The low levels of HeH₁₂¹³⁺ as a capped hexagonal antiprism

Nuclei 1–6 (charge 1) are at height z = 0.75, 1.5 from the z axis, at azimuths 0°, 60°, …, 300°; nuclei 7–12 (charge 1) are at height z = −0.75, 1.5 from the z axis, at azimuths 30°, 90°, …, 330°; nucleus 13 (charge 2) is at (0,0,1.65). They are held fixed. An electron in ℝ³, at distances r₁, …, r₁₃ from them, has H = −½Δ − 1/r₁ − … − 1/r₁₂ − 2/r₁₃ in atomic units. Which levels lie below −5.12, and in what order?

Bounds are rounded outwards (lower ones down, upper ones up). Gaps come from the printed bounds.

The point group C₆v makes the sites within {1–6} and {7–12} equivalent. Its 6 symmetry sectors are named here by a function that belongs to each, about the centroid, (s) being the invariant one and φ the azimuth; (x,y) and (xy) are 2-fold. The second level of (s) is called 2(s). One s orbital on each of the 13 sites spans 3×(s), 2×(x,y), 2×(xy), (cos 3φ) and (sin 3φ), and the 39 p orbitals span 5×(s), 7×(x,y), 6×(xy), 3×(cos 3φ), 3×(sin 3φ) and 2×(sin 6φ).

The table gives the distances Rᵢⱼ and, from their unrounded values, the potential of the other charges Zⱼ and ⟨H⟩ (rounded up) in each nucleus's own 1s orbital.
site | to 1–6 | to 7–12 | to 13 | Σ Zⱼ/Rᵢⱼ | 1s energy
1 | 1.5 (×2), 2.60 (×2), 3 | 1.69 (×2), 2.60 (×2), 3.26 (×2) | 1.75 | 6.15 | −6.23
7 | 1.69 (×2), 2.60 (×2), 3.26 (×2) | 1.5 (×2), 2.60 (×2), 3 | 2.83 | 5.71 | −5.88
13 | 1.75 (×6) | 2.83 (×6) | – | 5.55 | −7.53

By Birman–Schwinger, the levels below −(3.2)²/2 are as many as the eigenvalues above 3.2 of Σ ZᵢPᵢₙ/n, where Zᵢ is site i's charge and Pᵢₙ projects on its shell n of Sturmians (hydrogen orbitals with exponent 3.2) in the inner product of −½Δ + 5.12. Past shell N, replacing 1/n by 0 can only lower that count, and by 1/(N+1) only raise it. The larger count is finite once 14/(N+1) < 3.2, from N = 4 on. Interval arithmetic gives these numbers of levels in each sector, and of states in all:
N | (s) | (x,y) | (xy) | others | states | time
2 | ≥0 | ≥0 | ≥0 | ≥0 | ≥0 | 10 ms
3 | ≥0 | ≥0 | ≥0 | ≥0 | ≥0 | 20 ms
4 | 1–9 | 0–7 | 0–5 | 0–4 | 1–37 | 70 ms
6 | 2–4 | 1–2 | 0–1 | 0 | 4–10 | 0.2 s
8 | 4 | 2 | 1 | 0 | 10 | 0.6 s
So exactly 10 states, not counting spin, lie below −5.12.

Moving the exponent from 3.2 until a count changes encloses each level E.
level | N=4 (0.4 s) | N=8 (1.1 s) | N=11 (8.1 s) | functions | last gap/(−E)
1(s) | [−9.84, −6.21] | [−8.02, −7.85] | [−7.962, −7.902] | 653 | 0.8%
2(s) | [−7.95, −4.80] | [−7.12, −6.91] | [−7.066, −6.996] | 653 | 1%
3(s) | [−7.22, −3.37] | [−6.06, −5.81] | [−6.002, −5.932] | 653 | 1%
4(s) | [−6.47, −3.27] | [−5.546, −5.478] | [−5.533, −5.516] | 653 | 0.3%
1(x,y) | [−7.54, −4.72] | [−6.826, −6.775] | [−6.815, −6.799] | 1098 | 0.2%
2(x,y) | [−6.99, −3.17] | [−5.802, −5.704] | [−5.784, −5.760] | 1098 | 0.4%
1(xy) | [−7.01, −3.23] | [−5.847, −5.748] | [−5.828, −5.803] | 1092 | 0.4%
Of 14 pairs of levels in different sectors, these columns order 0, 12 and 14. N = 11 proves 1(s) < 2(s) < 1(x,y) < 3(s) < 1(xy) < 2(x,y) < 4(s).

The first excitation, to 2(s), costs between 0.836 and 0.966.

With all lengths times 0.5, N = 11 gives 1(s) in [−14.268, −14.254], 2(s) in [−11.467, −11.442], 1(x,y) in [−11.4010, −11.3912], 3(s) in [−8.469, −8.441], 1(xy) in [−8.532, −8.519], 2(x,y) in [−8.476, −8.462] and 4(s) in [−8.2448, −8.2389]. So on the way 3(s) crosses 1(xy).